Weighted clusters for the SU(4) Heisenberg model on the trillium lattice

SU(4) spins, each with four colours, sit on the infinite trillium lattice (a chiral cubic net with three triangles at each site). Its 3D cell has four sites (A1 to A4), and A2(0,0,−1) is A2 shifted by (0,0,−1) cells. Each cell's twelve bonds are equivalent, with J = 1: A1–A2, A1–A2(0,0,−1), A1–A3, A1–A3(0,1,0), A1–A4, A1–A4(1,0,0), A2–A3, A2–A3(1,0,0), A2–A4(1,0,1), A2–A4(1,−1,1), A3–A4(0,−1,0), A3–A4(0,−1,1).
H = Σ J Pᵢⱼ counts each bond once. Pᵢⱼ swaps two sites' colours. Bound the ground-state energy per site, e.

Bounds are rounded outwards (lower ones down, upper ones up), and a tiny safety margin can shift even round values. Gaps and percentages come from the printed numbers.

Let p be the mean of ⟨P⟩ over the bonds. Then e = 3p. The contents of Young diagrams with at most four rows show 6p ≥ −3 on a six-arm star (A1, A2, A3, A4, A2(0,0,−1), A3(0,1,0), A4(1,0,0)). Multiplying by 0.5 gives e ≥ −1.5000.

Any state bounds e from above. These repeat a unit along the given cell vectors, perhaps with commuting or disjoint gates on top, so that interval arithmetic can evaluate them on the infinite lattice.
optimized unit | repeated by | e ≤
four unentangled spins | (1,0,0) (0,1,0) (0,0,1) | 10⁻⁶
two 8-site clusters | (1,1,−1) (1,0,1) (1,−1,−1) | −0.6728
two 8-site clusters joined by eight 2-site gates | (1,1,−1) (1,0,1) (1,−1,−1) | −0.7102

For Anderson's cluster bound, spread one cell's total coupling, 12 for p, over the matching terms in a cluster, to make an operator W. Averaged over its symmetry copies, ⟨W⟩ = 4e in the ground state, so e ≥ λ/4 for its lowest eigenvalue λ. The weights can be tuned, and other terms added with weights that cancel over equivalent places, since neither changes that average. These are five of 38 clusters tried with tuned weights, each the best trade-off of bound and simplicity in its size range, except IV, picked as a weaker contrast:
I, a pentagon: A1, A3, A2(−1,0,0), A1(−1,0,0), A4
II, A1 with its six neighbours: A1, A2, A3, A4, A2(0,0,−1), A3(0,1,0), A4(1,0,0)
III, A1 with its six neighbours and one further site: A1, A2(0,0,−1), A4(1,0,0), A2, A3, A3(0,1,0), A4, A2(−1,0,0)
IV, a pentagon with three of its 15 neighbours: A1, A3, A2(−1,0,0), A1(−1,0,0), A4, A4(0,−1,1), A2(0,0,−1), A3(−1,1,0)
V, A1 with its six neighbours and three further sites: A1, A2(0,0,−1), A4(1,0,0), A2, A3, A3(0,1,0), A4, A2(−1,0,−1), A3(0,0,−1), A4(0,−1,0)

The table has certified lower bounds on e, with the number of free weights in brackets. The gap is from a row's best bound to the best trial state's energy, relative to 1.4602, that state's depth below the infinite-temperature energy 0.75.
cluster | sites | bonds | equal weights | tuned weights | added pair terms | added three-site terms | gap | seconds
I | 5 | 5 | −2.1709 | −2.1709 (2) | −2.1709 (3) | −2.1709 (4) | 100% | 0.1
II | 7 | 9 | −2.0001 | −1.5001 (1) | none free | none free | 54% | 0.3
III | 8 | 10 | −2.0715 | −1.5001 (9) | −1.5001 (22) | −1.4942 (55) | 54% | 1
IV | 8 | 9 | −2.3696 | −2.0589 (4) | −1.9965 (7) | −1.9757 (11) | 87% | 0.7
V | 10 | 15 | −1.9724 | −1.5001 (4) | −1.4981 (9) | not run | 54% | 6
On III, tuned weights close 42% of the gap from −2.0715, added pair terms none and added three-site terms 0.43%. The 7 sites of II beat the 8 of IV by 0.4756.

Number the sites of II from 1 to 7. Each row's terms share its weight evenly.
for | terms | equal weight | mean in a ground state of that W | tuned weight
p | 1–2, 1–3, 1–4, 1–5, 1–6, 1–7 | 8 | −0.500 | 12
p | 2–3, 4–6, 5–7 | 4 | −1.000 | 0
Equal weights let p be −1.000 on 2–3 but −0.500 on the equivalent 1–2. Tuning gives these two terms the weights 0 and 2.0, and both means become −0.500 in a mixture of the tuned W's lowest states. For the Young diagrams [2,2,2,1], [3,2,1,1], [4,1,1,1], [3,3,1], [4,2,1], W's lowest levels are −6.0000, −6.0000, −6.0000, −4.0000, −4.0000, and no other sector goes below the least of them. With these rounded weights, interval Cholesky factorization proves W ≥ −6.0001, so e ≥ −1.5001.

The best lower bound is the table's entry for III with added three-site terms, whose certificate isn't printed. So −1.4942 ≤ e ≤ −0.7102, which is 0.7102 to 1.4942 below the unentangled state's 0. Diagonalizing 8 sites with periods (1,1,0) (1,0,1) (0,1,1) gives an uncertified −1.5000, which the lower bound rules out for the infinite lattice.